Solvable potentials from below for a sextic potential on the line

A particle on the line has H = −d²/dx² + V with V = 9x⁶ + 4x⁴ − x²/4 (ħ²/2m = 1). E₀ < E₁ < … are its levels among even states. Bound the first levels from below, each by its own solvable potential, and enclose the spacing E₁ − E₀.

Bounds are rounded outwards (lower ones down, upper ones up). Percentages and bounds on E₁ − E₀ come from the rounded numbers as printed.

By symmetry all formulas are written for x > 0.

By the min–max principle, V ≥ V₀ + C everywhere puts each level at least C above the matching level of V₀. The best V₀ can differ for each n.

Level n = 0. The harmonic potential V₀ = 4x² has levels eₙ = 2(4n + 1). Since
  V − V₀ + 3/4 = 9x⁶ + 4x⁴ − 17x²/4 + 3/4 = 9x²(x² − 1/3)² + 10(x² − 21/80)² + 39/640 ≥ 0
min–max gives E₀ ≥ 2 − 3/4 = 5/4.

Level n = 1. The harmonic potential V₀ = 16x² has levels eₙ = 4(4n + 1). Since
  V − V₀ + 13/2 = 9x⁶ + 4x⁴ − 65x²/4 + 13/2 = 9x²(x² − 2/3)² + 16(x² − 81/128)² + 95/1024 ≥ 0
min–max gives E₁ ≥ 20 − 13/2 = 27/2.

Level n = 2. The harmonic potential V₀ = 25x² has levels eₙ = 5(4n + 1). Since
  V − V₀ + 105/8 = 9x⁶ + 4x⁴ − 101x²/4 + 105/8 = (x² − 5/6)²(9x² + 189/10) + x⁴/10 ≥ 0
min–max gives E₂ ≥ 45 − 105/8 = 255/8.

Upper bounds. The eigenvalues of H on any two-dimensional subspace, its Ritz values, lie above E₀ and E₁ in turn. Take φ = e^(−5x²/2) and the orthogonal χ = (x² − 1/10)φ. Matrix elements are taken as (g, Hh) = ∫(g′h′ + Vgh). Averaging over the normalized φ², ⟨xⁿ⁺²⟩/⟨xⁿ⟩ = (n + 1)/10, so ⟨x²⟩ = 1/10, ⟨x⁴⟩ = 3/100, ⟨x⁶⟩ = 3/200, ⟨x⁸⟩ = 21/2000 and ⟨x¹⁰⟩ = 189/20000. Then
  (φ, Hφ) = ⟨9x⁶ + 4x⁴ + 99x²/4⟩ = 27/200 + 3/25 + 99/40 = 273/100
  (φ, Hχ) = ⟨9x⁸ + 31x⁶/10 + 487x⁴/20 − 499x²/40⟩ = 189/2000 + 93/2000 + 1461/2000 − 499/400 = −47/125
  (χ, Hχ) = ⟨9x¹⁰ + 11x⁸/5 + 601x⁶/25 − 2491x⁴/100 + 2499x²/400⟩ = 1701/20000 + 231/10000 + 1803/5000 − 7473/10000 + 2499/4000 = 1731/5000
  ‖χ‖² = ⟨x⁴ − x²/5 + 1/100⟩ = 3/100 − 1/50 + 1/100 = 1/50
The Ritz values solve (E − 273/100)(E − 1731/100) = 4418/625, so E₀ ≤ 501/50 − √((729/100)² + 4418/625) < 2.3 and E₁ ≤ 501/50 + √((729/100)² + 4418/625) < 17.8.

So 1.2 ≤ E₀ ≤ 2.3 and 13.5 ≤ E₁ ≤ 17.8, which gives 11.2 ≤ E₁ − E₀ ≤ 16.6. Numerically (not certified) the levels are 2.24, 17.24 and 40.46, so the lower bounds 1.2, 13.5 and 31.8 miss by 6.9%, 25% and 58% of the first spacing.